Sums of squares for the cluster–Ising chain

Each site n ∈ ℤ has a spin ½, with Pauli matrices Xₙ, Yₙ, Zₙ, and

H = Σₙ [−XₙZₙ₊₁Xₙ₊₂ + 0.75 YₙYₙ₊₁].

Bound the ground-state energy per site, e, by writing H as a constant plus squares.

Bounds are rounded outwards (lower ones down, upper ones up). Gaps come from the printed numbers, unless stated otherwise.

Term by term, e ≥ −1.75. Anticommuting terms do better: (−X₁Z₂X₃ + 0.75Y₃Y₄)² = 1.5625, so e ≥ −1.25.

A square A†A has a nonnegative mean, and a Pauli string's lies in [−1, 1]. Write ≃ for equality once summed over translates.
A = 5 + 3Y₃Y₄ − 4X₁Z₂X₃ has A†A = 50 + 30Y₃Y₄ − 40X₁Z₂X₃ ≃ 50 + 30Y₁Y₂ − 40X₁Z₂X₃.
The summand of H is then ≃ 0.025 A†A − 1.25, so e ≥ −1.25. That does no better than the anticommuting sets.

Matrix-product states of bond dimension χ give e ≤ −1.062 (χ = 2), −1.140 (χ = 4), −1.145 (χ = 8) and −1.146 (χ = 16 to 32). The best product state found has −0.750, which puts the correlation energy at about 0.396. Gaps to −1.146 below are fractions of that.

A semidefinite program finds the best squares built from all strings, of limited length, in a window of sites, with leftover terms of H bounded by their size:

most factors | most sites spanned | window | strings | e ≥ | gap | time
1 | 1 | 4 | 13 | −1.75 | 153% | 0.02 s
1 | 1 | 12 | 37 | −1.75 | 153% | 0.02 s
2 | 2 | 4 | 40 | −1.25001 | 26% | 0.03 s
2 | 2 | 10 | 112 | −1.243 | 24% | 0.05 s
2 | 3 | 6 | 100 | −1.25001 | 26% | 0.04 s
3 | 3 | 4 | 112 | −1.25001 | 26% | 0.03 s
3 | 3 | 6 | 208 | −1.25001 | 26% | 0.1 s
2 | 3 | 10 | 184 | −1.212 | 17% | 0.1 s
3 | 3 | 8 | 304 | −1.190 | 11% | 0.3 s
3 | 3 | 12 | 496 | −1.171 | 6.3% | 1 s
3 | 4 | 6 | 397 | −1.25001 | 26% | 0.2 s
4 | 4 | 6 | 640 | −1.25001 | 26% | 0.9 s
4 | 4 | 8 | 1024 | −1.185 | 9.8% | 7 s

So −1.171 ≤ e ≤ −1.146. The lower bound comes from the row (3, 3, 12), by a separate certificate that is not printed. The row (3, 3, 8) falls from −1.190 to −1.198 when the squares may not use Zₙ anywhere, −1.195 without XₙXₙ₊₁, −1.193 without YₙZₙ₊₁Xₙ₊₂, −1.193 without XₙZₙ₊₁Yₙ₊₂, −1.193 without XₙYₙ₊₁ and −1.193 without YₙXₙ₊₁. Dropping Xₙ or ZₙXₙ₊₁ alone widens its unrounded gap by under 1%. Other strings, which it uses no more than these, were not tested.

uncertified mean | best row's optimum | trial state
XₙZₙ₊₁Xₙ₊₂ | 0.813 | 0.839
YₙYₙ₊₁ | −0.478 | −0.409